The one-dimensional soft-Coulomb model of [Li–H–H]²⁺

Three electrons on a continuous line repel by w(r) = 1/√(r² + 1), in atomic units. Fixed nuclei of charges 3, 1 and 1 at x = −3, 0 and 3 attract each with v(x) = −3/√((x + 3)² + 1) − 1/√(x² + 1) − 1/√((x − 3)² + 1). E is the lowest doublet, and E′ the second doublet. Nuclear repulsion is not included.

Bounds, including those on v and orbital energies, are rounded outwards (lower ones down, upper ones up). Gaps come from the printed numbers.

Cutting the line at ±12 with Neumann conditions can only lower E, and v ≥ −0.481 outside. With one, two or three electrons out there, their repulsion dropped and the rest bounded as below, the energy is at least −4.937 − 0.481 = −5.418, −2.846 − 2 × 0.481 = −3.808 or −3 × 0.481 = −1.443. So a lower bound for |x| < 12 holds on the whole line, up to −5.418.

At the nuclei, v(−3) = −3 − 1/√10 − 1/√37 = −3.481, v(0) = −3/√10 − 1 − 1/√10 = −2.265 and v(3) = −3/√37 − 1/√10 − 1 = −1.809. Inside the cuts, orbitals 1 to 4 have energies of at least −2.846, −2.071, −1.711, −1.455. Dropping w gives E ≥ −2 × 2.846 − 2.071 = −7.763.

A preliminary trial state gives E ≤ −6.23. Bazley's inequality w ≥ P[P(w + c)⁻¹P]⁻¹P − c holds for any projection P and shift c > 0. If P keeps the orbital products with energy under the cutoff −6.23 + 3c, all others stay at or above −6.23, and a finite matrix gives the bound. Projected singly, the pairs in the orbitals (1,1,2), even or odd under exchange, would trade means for harmonic means:
pair | number | ⟨w⟩ | 1/⟨1/(w + 0.2)⟩ − 0.2
(1,1) even | 1 | 0.781 | 0.737
(1,2) odd | 1.5 | 0.511 − 0.066 ≈ 0.445 | 0.406
(1,2) even | 0.5 | 0.511 + 0.066 ≈ 0.577 | 0.496
First order is about −7.763 + 0.781 + 1.5 × 0.445 + 0.5 × 0.577 ≈ −6.026. The cutoff −5.63 keeps 28 doublets and gives −6.254. The best trial state's main configurations in the first eight orbitals have these uncertified weights.
orbitals | energy | in that matrix's lowest state | in the best trial state
(1,1,2) | −2 × 2.846 − 2.071 = −7.763 | 0.5562 | 0.5515
(1,1,3) | −2 × 2.846 − 1.711 = −7.403 | 0.3466 | 0.3470
(1,1,4) | −2 × 2.846 − 1.455 = −7.147 | 0.0829 | 0.0831
(1,2,3) | −2.846 − 2.071 − 1.711 = −6.628 | 0.0058 | 0.0057
(1,2,4) | −2.846 − 2.071 − 1.455 = −6.372 | 0.0032 | 0.0039
(2,2,3) | −2 × 2.071 − 1.711 = −5.853 | 0.0012 | 0.0017
(1,3,4) | −2.846 − 1.711 − 1.455 = −6.012 | 0.0012 | 0.0013
all others | – | 0.0029 | 0.0058

Rayleigh–Ritz with walls at ±12 gives upper bounds, and gaps are relative to w's effect, 1.52.
c | cutoff | Neumann states | lower | upper | gap | time
0.2 | −5.63 | 28 | −6.254 | −6.233 | 1.4% | 40 ms
0.5 | −4.73 | 82 | −6.2441 | −6.2378 | 0.41% | 50 ms
1 | −3.23 | 341 | −6.2409 | −6.2393 | 0.11% | 0.10 s
1.5 | −1.73 | 901 | −6.24013 | −6.23961 | 0.034% | 0.43 s
So −6.24013 ≤ E ≤ −6.23961. Removing electrons in turn (the least spin is lowest, by Lieb–Mattis) leaves [Li–H–H]³⁺ in [−4.93625, −4.93624], costing 1.30336 to 1.30389, then [Li–H–H]⁴⁺ in [−2.84557, −2.84556], costing 2.09067 to 2.09069.

The same method encloses the other state.
state | bound without w (inside the cuts) | main orbitals and weight | lower | upper | minus E
second doublet | −7.403 | (1,1,4), 46% | −5.99070 | −5.99017 | [0.24891, 0.24996]

Moving the three nuclei gives:
spacings | nuclear repulsion | that plus E | E′ − E
2, 2 | 4w(2) + 3w(4) = 2.5165 | [−4.39277, −4.39223] | [0.40679, 0.40903]
2.5, 2.5 | 4w(2.5) + 3w(5) = 2.0739 | [−4.4599, −4.4583] | [0.3224, 0.3256]
3, 3 | 4w(3) + 3w(6) = 1.758108 | [−4.48203, −4.48150] | [0.24891, 0.24996]
3.5, 3.5 | 4w(3.5) + 3w(7) = 1.5231 | [−4.4895, −4.4879] | [0.1909, 0.1942]
4.5, 4.5 | 4w(4.5) + 3w(9) = 1.1990 | [−4.4914, −4.4897] | [0.1211, 0.1245]
The total falls at each step outwards.